A ladder of bounds on the lowest ¹A′, ³A′ and ³A″ levels of Be₂Li⁹⁺ (isosceles triangle with apex angle 90°, R = 0.8 bohr)

Two electrons move in the continuum around fixed nuclei: Be(1) and Li are each a distance R from Be(2), at an angle of 90°, where R = 0.8. In atomic units Ĥ = h₁ + h₂ + 1/r₁₂, with h = −∇²/2 − 4/r_Be(1) − 4/r_Be(2) − 3/r_Li. Energies omit the nuclear repulsion, 12/0.8 + 16/0.8 + 12/1.131 ≈ 45.61. The point group is Cs, with Be(1) at (0.55, 0, 0), Be(2) at (−0.18, −0.32, 0) and Li at (−0.50, 0.42, 0). In each of the sectors ¹A′ (totally symmetric), ³A′ and ³A″ (transforming like z), the levels are E₀ ≤ E₁ ≤ …, with each multiplet counted once. Enclose E₀.

Bounds are rounded outwards (lower ones and ρ down, upper ones up). Percentage gaps come from the printed numbers.

The simplest bound unites the centres. With the hydrogen-like g_A = −∇²/2 − 11/r_A, h = (4/11)g_Be(1) + (4/11)g_Be(2) + (3/11)g_Li, so dropping the repulsion and filling each g's shells gives at least −121 for singlets (1s²) and −75.625 for triplets (1s 2s). The states of h below −5.2 are counted by the eigenvalues above 1 of its Birman–Schwinger kernel. Expanding that in 1518 Sturmians, with a bound on the rest, shows that eigenvalue number 13 is at most 0.951, so there are only 12: 9×a′ + 3×a″. Gaussian orbitals |i⟩ approximate those, and 3×a″ + 8×a′ more allow for correlation. Bounds on their residuals prove h ≥ Σ eᵢ|i⟩⟨i| − 5.2(1 − P), where P projects on all 23. These are the main ones used below, with their radius about the centre of charge, their mean inverse distance from each kind of centre (which shows where they sit) and their e:

orbital | √⟨r²⟩ | ⟨1/r_Be(1)⟩ | ⟨1/r_Be(2)⟩ | ⟨1/r_Li⟩ | e
1a′ | 0.521 | 2.09 | 3.14 | 1.32 | −17.656
2a′ | 0.653 | 3.35 | 2.12 | 1.15 | −14.437
3a′ | 0.742 | 1.01 | 1.78 | 2.97 | −12.089
1a″ | 0.840 | 1.24 | 1.41 | 1.10 | −9.037
4a′ | 1.0 | 1.26 | 1.28 | 1.23 | −7.924
2a″ | 1.2 | 1.09 | 0.98 | 1.00 | −6.221
3a″ | 1.2 | 0.87 | 1.01 | 0.91 | −5.758

¹A′ has 17·18/2 (a′⊗a′) + 6·7/2 (a″⊗a″) = 174 configurations. ³A′ has 17·16/2 (a′⊗a′) + 6·5/2 (a″⊗a″) = 151 configurations. ³A″ has 17·6 (a′⊗a″) = 102 configurations. Without repulsion a configuration has its bare energy, the sum of its e. A state with an electron outside P is only known to lie above −17.656 − 5.2 = −22.856, a ceiling on every bound from these orbitals. Bazley's projection restores part of the repulsion: by Cauchy–Schwarz, 1/r₁₂ is at least the operator that is (Q r₁₂ Q)⁻¹ on a set Q of configurations and 0 elsewhere, so that replacement lowers every level.

Alone in Q, a configuration is lifted by 1/⟨r₁₂⟩, which is less than its true ⟨1/r₁₂⟩, while the others stay at their bare energies. The lowest few are:

sector | configuration | bare | ⟨r₁₂⟩ | bare + 1/⟨r₁₂⟩ | ⟨1/r₁₂⟩
¹A′ | (1a′)² | −17.656 − 17.656 = −35.312 | 0.6400 | −33.75 | 2.09
¹A′ | 1a′ 2a′ | −17.656 − 14.437 = −32.093 | 0.5829 | −30.38 | 2.37
¹A′ | 1a′ 3a′ | −17.656 − 12.089 = −29.745 | 0.8209 | −28.53 | 1.65
¹A′ | (2a′)² | −14.437 − 14.437 = −28.874 | 0.7406 | −27.52 | 2.02
³A′ | 1a′ 2a′ | −17.656 − 14.437 = −32.093 | 0.9105 | −30.99 | 1.23
³A′ | 1a′ 3a′ | −17.656 − 12.089 = −29.745 | 0.9570 | −28.70 | 1.19
³A′ | 2a′ 3a′ | −14.437 − 12.089 = −26.526 | 1.056 | −25.58 | 1.07
³A′ | 1a′ 4a′ | −17.656 − 7.924 = −25.580 | 1.049 | −24.63 | 1.12
³A″ | 1a′ 1a″ | −17.656 − 9.037 = −26.693 | 0.9633 | −25.65 | 1.21
³A″ | 1a′ 2a″ | −17.656 − 6.221 = −23.877 | 1.189 | −23.04 | 0.982
³A″ | 2a′ 1a″ | −14.437 − 9.037 = −23.474 | 0.9949 | −22.47 | 1.17
³A″ | 1a′ 3a″ | −17.656 − 5.758 = −23.414 | 1.255 | −22.62 | 0.935

With Q made of all configurations of the lowest orbitals (15 s in all), each sector's first two levels are bounded as follows:

orbitals | size of Q in ¹A′ | E₀ ≥ | E₁ ≥ | size of Q in ³A′ | E₀ ≥ | E₁ ≥ | size of Q in ³A″ | E₀ ≥ | E₁ ≥
1 | 1 | −33.750 | −32.093 | 0 | −32.093 | −29.745 | 0 | −26.693 | −23.877
2 | 3 | −33.674 | −30.333 | 1 | −30.995 | −29.745 | 0 | −26.693 | −23.877
3 | 6 | −33.633 | −30.313 | 3 | −30.991 | −28.694 | 0 | −26.693 | −23.877
4 | 7 | −33.626 | −30.313 | 3 | −30.991 | −28.694 | 3 | −25.653 | −23.877
6 | 16 | −33.599 | −30.287 | 10 | −30.966 | −28.674 | 5 | −25.647 | −23.877
9 | 31 | −33.580 | −30.251 | 22 | −30.950 | −28.664 | 14 | −25.627 | −23.414
12 | 51 | −33.570 | −30.230 | 39 | −30.945 | −28.646 | 27 | −25.616 | −23.035
17 | 101 | −33.525 | −30.187 | 84 | −30.917 | −28.626 | 52 | −25.566 | −23.031
23 | 174 | −33.466 | −30.065 | 151 | −30.894 | −28.595 | 102 | −25.542 | −22.979

For a normalized ψ of K symmetrized correlated Gaussians, λ = ⟨Ĥ⟩ is an upper bound and r = (Ĥ − λ)ψ is the residual. If λ < ρ ≤ E₁, then (Ĥ − E₀)(Ĥ − ρ) ≥ 0, which gives Temple's E₀ ≥ λ − ‖r‖²/(ρ − λ). Even with half its kinetic energy, h is certified to stay above −27. So with T the electrons' kinetic energy and any s > 0, Ĥ + c ≥ (T + s)/2 for c = 54 + s/2. Dividing the product by Ĥ + c discounts the residual's short wavelengths, and gives the weighted bound E₀ ≥ λ − μ(ρ + c)/(ρ − λ) for a certified μ ≥ 2⟨r|(T + s)⁻¹|r⟩. Both norms are rounded up far enough to cover the rounding of λ.

¹A′ has ρ = −30.07, s = 10 and c = 59:

K | λ | ‖r‖² | μ | Temple's bound | weighted bound | seconds
4 | −32.750 | 117 | 0.923 | −76.5 | −42.714 | 0.3
8 | −33.136 | 78.3 | 0.395 | −58.7 | −36.864 | 0.4
16 | −33.290 | 65.1 | 0.135 | −53.6 | −34.503 | 0.8
32 | −33.339 | 31.9 | 0.0318 | −43.10 | −33.621 | 1.9
64 | −33.3505 | 16.1 | 0.00464 | −38.26 | −33.3915 | 5.3
128 | −33.35221 | 6.21 | 0.000532 | −35.25 | −33.35690 | 15
256 | −33.352393 | 2.44 | 6.85×10⁻⁵ | −34.096 | −33.352997 | 51

In the last row ρ − λ = 3.282393, so the weighted bound subtracts 6.85×10⁻⁵·28.93/3.282393 ≤ 0.000604.

³A′ has ρ = −28.595, s = 10 and c = 59:

K | λ | ‖r‖² | μ | Temple's bound | weighted bound | seconds
4 | −30.399 | 133 | 0.745 | −104.2 | −42.956 | 0.2
8 | −30.705 | 97.4 | 0.281 | −76.9 | −34.755 | 0.4
16 | −30.821 | 56.3 | 0.0904 | −56.2 | −32.056 | 0.8
32 | −30.858 | 31.0 | 0.0218 | −44.6 | −31.151 | 1.5
64 | −30.8666 | 13.6 | 0.00296 | −36.86 | −30.9063 | 4.4
128 | −30.86770 | 6.13 | 0.000361 | −33.57 | −30.87253 | 14
256 | −30.867829 | 2.41 | 4.46×10⁻⁵ | −31.93 | −30.868426 | 48

In the last row ρ − λ = 2.272829, so the weighted bound subtracts 4.46×10⁻⁵·30.405/2.272829 ≤ 0.000597.

³A″ has ρ = −22.979, s = 10 and c = 59:

K | λ | ‖r‖² | μ | Temple's bound | weighted bound | seconds
4 | −25.161 | 57.3 | 0.510 | −51.5 | −33.581 | 0.2
8 | −25.396 | 43.0 | 0.185 | −43.2 | −28.154 | 0.6
16 | −25.475 | 32.4 | 0.0718 | −38.5 | −26.512 | 1.5
32 | −25.504 | 16.3 | 0.0162 | −31.96 | −25.736 | 3.4
64 | −25.5108 | 8.33 | 0.00370 | −28.81 | −25.5635 | 8.4
128 | −25.5122 | 3.63 | 0.000802 | −26.95 | −25.5237 | 22
256 | −25.51247 | 1.61 | 0.000160 | −26.148 | −25.51475 | 84

In the last row ρ − λ = 2.53347, so the weighted bound subtracts 0.000160·36.021/2.53347 ≤ 0.00228.

Here are the lower bounds together. In brackets is each one's gap to the best upper bound, relative to the ionization energy (the ion's ground energy, from a separate trial function, less this level's upper bound: −17.651 + 33.352 = 15.701 for ¹A′, −17.651 + 30.867 = 13.216 for ³A′, −17.651 + 25.512 = 7.861 for ³A″).

method | ¹A′ | ³A′ | ³A″
united centres | −121 (558%) | −75.625 (339%) | −75.625 (637%)
bare | −35.312 (12%) | −32.093 (9.3%) | −26.693 (15%)
Bazley, one configuration | −33.750 (2.5%) | −30.995 (0.96%) | −25.655 (1.8%)
Bazley, 23 orbitals | −33.466 (0.72%) | −30.894 (0.20%) | −25.542 (0.38%)
Temple | −34.096 (4.7%) | −31.93 (8.0%) | −26.148 (8.1%)
weighted | −33.352997 (0.0038%) | −30.868426 (0.0045%) | −25.51475 (0.029%)
E₀ ∈ | [−33.352997, −33.352393] | [−30.868426, −30.867829] | [−25.51475, −25.51247]

³A′ − ¹A′ is in [2.483967, 2.485168], and the first row whose bound on ³A′ proves that order is "bare". ³A″ − ¹A′ is in [7.837643, 7.840527], and the first row whose bound on ³A″ proves that order is "bare". Adding at least 45.606 for the centres puts ¹A′ above 12.253, at least 28.253 above separated ground-state Be³⁺ + Be³⁺ + Li³⁺ (−8 − 8 = −16). Adding at least 45.606 for the centres puts ³A′ above 14.737, at least 30.737 above separated ground-state Be³⁺ + Be³⁺ + Li³⁺. The lowest triplet is ³A′, as the same methods give ³A″ ≥ −25.51475. The last trial functions have these means, which are not bounds (Σ runs over the electrons, and equivalent centres are averaged):

state | kinetic energy | r₁₂ | 1/r₁₂ | Σ1/r_Be(1) | Σ1/r_Be(2) | Σ1/r_Li
¹A′ | 13.600 | 0.712 | 1.820 | 4.388 | 5.815 | 2.653
³A′ | 17.749 | 0.933 | 1.199 | 5.408 | 5.172 | 2.499
³A″ | 11.468 | 1.01 | 1.144 | 3.310 | 4.420 | 2.401